A three-state model of the dipole moment μ_y of acrylonitrile, bounded by hand

Acrylonitrile, C₃H₃N, is the planar all-trans zigzag CH₂–CH(CN), numbered 1 to 2 in that order, with C3–N4 on C2. Its chain bonds lie in the yz plane at ±30° to +y, with the even atoms towards +z, and all its angles are 120° (180° at a triple bond), with the zigzag continued by the CN on C2. It has C1–C2 = 1.34, C2–C3 = 1.43, C3–N4 = 1.16 and C–H = 1.09 Å. Take the Coulomb Hamiltonian Ĥ of 4 π electrons (24 more are frozen) in 4 orbitals: π₁² π₂² of Hartree–Fock (RHF) in cc-pVDZ, and the 2 virtual π combinations closest to the STO-3G space. A is the dipole moment μ_y, Σqy over all charges q, about the centre of nuclear charge (in D).

Keep only the RHF determinant Φ and the normalized parts π₂² → π₃² of ĤΦ and π₂ → π₃ of AΦ. In that order, rounding defines a finite model. With rows separated by semicolons, the energy above Φ's, in 0.01 Eh, is
H = [0, 9, 0; 9, 65, 4; 0, 4, 40],
and A = −3.891 + 0.1B, with
B = [0, 0, 56; 0, 19, 56; 56, 56, 9].
Enclose ⟨B⟩ in the lowest eigenvector ψ of H, whose eigenvalue is E₀. Bounds are rounded outwards.

The bounds on s² and 2sΔ, and the second proof's energy U, are rounded up before they are used. Widths and the percentage come from the printed numbers.

Without its first row and column, H has Gershgorin discs that start at 65 − 4 = 61 and 40 − 4 = 36. By interlacing, its second eigenvalue is at least β = 36. The discs of B give −103 ≤ B ≤ 121. A trial vector with mean energy U and variance σ² is within an angle of ψ whose sine s obeys s² ≤ σ²/(σ² + (β − U)²). If B has mean b and variance Δ² in it, splitting ψ along and across it gives b − 2sΔ − s²(b + 103) ≤ ⟨B⟩ ≤ b + 2sΔ + s²(121 − b).

Φ itself has U = b = 0, σ² = 9² = 81 and Δ² = 56² = 3136. So s² ≤ 81/(81 + 36²) ≈ 0.0589, 2sΔ ≤ 27.2, and ⟨B⟩ lies in [−34, 35].

First-order perturbation theory gives (1, −9/65, 0/40), and 20 times that rounds to v = (20, −3, 0). Then v·v = 409, Hv = (−27, −15, −12) and Bv = (0, −57, 952), so U = −495/409 ≈ −1.21027, σ² = 1098/409 − U² ≈ 1.2198, b = 171/409 ≈ 0.418 and Δ² = 909553/409 − b² ≈ 2224. So s² ≤ 1.2198/(1.2198 + 37.21²) ≈ 0.000881, 2sΔ ≤ 2.80, and ⟨B⟩ lies in [−2.5, 3.4].

Correcting each entry but the first by its residual over H_ii − U gives (20, −3 + 18.6/66.2, 12/41.2), and 5 times that rounds to v = (100, −14, 1). Then v·v = 10197, Hv = (−126, −6, −16) and Bv = (56, −210, 4825), so U = −12532/10197 ≈ −1.2289889, σ² = 16168/10197 − U² ≈ 0.075151, b = 13365/10197 ≈ 1.311 and Δ² = 23327861/10197 − b² ≈ 2286. So s² ≤ 0.075151/(0.075151 + 37.229²) ≈ 5.43×10⁻⁵, 2sΔ ≤ 0.705, and ⟨B⟩ lies in [0.6, 2.1].

Correcting each entry but the first by its residual over H_ii − U gives (100, −14 + 23.2/66.2, 1 + 14.8/41.2), and 5 times that rounds to v = (500, −68, 7). Then v·v = 254673, Hv = (−612, 108, 8) and Bv = (392, −900, 24255), so U = −313288/254673 ≈ −1.23015789, σ² = 386272/254673 − U² ≈ 0.0034487, b = 426985/254673 ≈ 1.677 and Δ² = 589268689/254673 − b² ≈ 2311. So s² ≤ 0.0034487/(0.0034487 + 37.23²) ≈ 2.49×10⁻⁶, 2sΔ ≤ 0.152, and ⟨B⟩ lies in [1.52, 1.83].

A second proof needs no gap. If H + λB − L is positive, its mean in ψ gives λ⟨B⟩ ≥ L − E₀ ≥ L − U, with U = −1.23015 from the last v. Each L is just under the lowest eigenvalue of H + λB, found numerically, at the best of 12 round λ of each sign. For λ = 0.001 and L = −1.22867 that matrix is [1.22867, 9, 0.056; 9, 66.24767, 4.056; 0.056, 4.056, 41.23767]. Eliminating from the last row up, exactly but shown rounded, leaves [1.228594, 8.994492; 8.994492, 65.848735], and finally 1.228594 − 8.994492²/65.848735 ≈ 7×10⁻⁶. All pivots are positive, so ⟨B⟩ ≥ (−1.22867 + 1.23015)/0.001 = 1.48.

For λ = −0.001 and L = −1.23189 that matrix is [1.23189, 9, −0.056; 9, 66.21289, 3.944; −0.056, 3.944, 41.22289]. Eliminating from the last row up, exactly but shown rounded, leaves [1.231814, 9.005358; 9.005358, 65.835548], and finally 1.231814 − 9.005358²/65.835548 ≈ 1×10⁻⁵. All pivots are positive, so ⟨B⟩ ≤ (−1.23189 + 1.23015)/(−0.001) = 1.74.

The second proof's interval is 1.2 times narrower than the first proof's best. Together they put ⟨B⟩ in [1.52, 1.74], and this model's ⟨A⟩ in [−3.739, −3.717] D. Diagonalization (uncertified) gives E₀ = −1.23021, a second eigenvalue of 39.4 against β = 36, and ⟨B⟩ = 1.608, of whose size the width is 14%. With all ¹A′ states of these orbitals, ⟨A⟩ would be −3.56; the bounds cover neither the truncation nor the rounding.